A ±J spin glass on the honeycomb lattice, repeating every 24 sites

The infinite honeycomb lattice consists of the integer points (x, y) with x − y not divisible by 3, with metric R² = x² + xy + y². Spins σ = ±1 have H = −Σ J σσ′, with bonds on the pairs at R² = 1. The couplings have periods (4,4) and (−3,6). A cell's sites are a (1,0), b (0,1), c (2,1), d (0,2), e (1,2), f (3,2), g (−1,3), h (1,3), i (2,3), j (4,3), k (−1,4), l (0,4), m (2,4), n (3,4), o (−2,5), p (0,5), q (1,5), r (3,5), s (−1,6), t (1,6), u (2,6), v (0,7), w (2,7), x (1,8). Two letters name a bond, which may cross into the next cell. Unless listed, J = 1.

Sample 1: J = −1 on as, bd, cv, de, dg, fv, gk, hi, jo, jx, ko, lp, nr, pq, ps, tv.
Sample 2: J = −1 on as, ce, dg, gk, hl, im, ko, lp, mn, ps, qt, tu, wx.
Sample 3: J = −1 on ab, bd, hl, jn, jx, ko, lp, mq, nr, ps, tu, tv.
Sample 4: J = −1 on bd, br, cs, dg, eh, fx, hl, mn.

Bound each sample's ground-state energy per cell, E₀, over all configurations of the infinite lattice.

Per cell, E = −S + 2W, where S is the sum of the strengths |J|, and W is that sum over the broken (positive) terms. A loop with a negative product of J is frustrated: it must break a bond. If such loops are weighted so that those through each term add to at most its strength, their total weight is at most W. Those tried here repeat no letter, and loops must close in the infinite lattice.

Sample 1 has S = 36. Its shortest candidates have 6 terms (abdecs, cehifv, dehlkg, fimnjx, himqpl, mnrutq), and the best weights give W ≥ 3.
The certificate puts weight 1/2 on abdecs, cehifv, dehlkg, fimnjx, himqpl, mnrutq. So E₀ ≥ −36 + 2·3 = −30.
Setting σ = +1 only on a, b, g, j, n, o, p, v, and reversing all spins with each step of (4,4), breaks de, hi, mn, so W = 3 and E₀ = −30.

Sample 2 has S = 36. Its shortest candidates have 6 terms (bdgwur, cehifv, dehlkg, gkojxw, himqpl, mnrutq), and the best weights give W ≥ 3.
The certificate puts weight 1 on cehifv, gkojxw, mnrutq. So E₀ ≥ −36 + 2·3 = −30.
Setting σ = −1 only on a, b, d, e, h, m, o, p, q, u, w, and reversing all spins with each step of (4,4), breaks gk, hi, ru, so W = 3 and E₀ = −30. A ground state can break terms with spare strength only at zero density, and here these are ab, ao, as, bd, br, cs, de, dg, fx, hl, im, jn, kl, lp, pq, ps, tv, uw.

Sample 3 has S = 36. Its shortest candidates have 6 terms (abrnjo, aoklps, bdgwur, dehlkg, himqpl, mnrutq), and the best weights give W ≥ 3.
The certificate puts weight 1/2 on aoklps, abrnjo, bdgwur, dehlkg, himqpl, mnrutq. So E₀ ≥ −36 + 2·3 = −30.
Setting σ = +1 only on b, j, o, p, q, r, t breaks ao, hl, ru, so W = 3 and E₀ = −30.

Sample 4 has S = 36. Its shortest candidates have 6 terms (abrnjo, bdgwur, cehifv, cspqtv, dehlkg, fvtuwx, himqpl, mnrutq), and the best weights give W ≥ 4.
The certificate puts weight 1/2 on abrnjo, bdgwur, cspqtv, cehifv, dehlkg, fvtuwx, himqpl, mnrutq. So E₀ ≥ −36 + 2·4 = −28.
Setting σ = +1 only on c, d, e, f, h, i, m, v breaks br, eh, mq, tv, so W = 4 and E₀ = −28. Strength is spare on ab, ao, as, bd, ce, cs, de, fi, fx, gk, gw, im, jn, jo, jx, kl, ko, lp, mn, ps, wx.

All this took 0.3 s.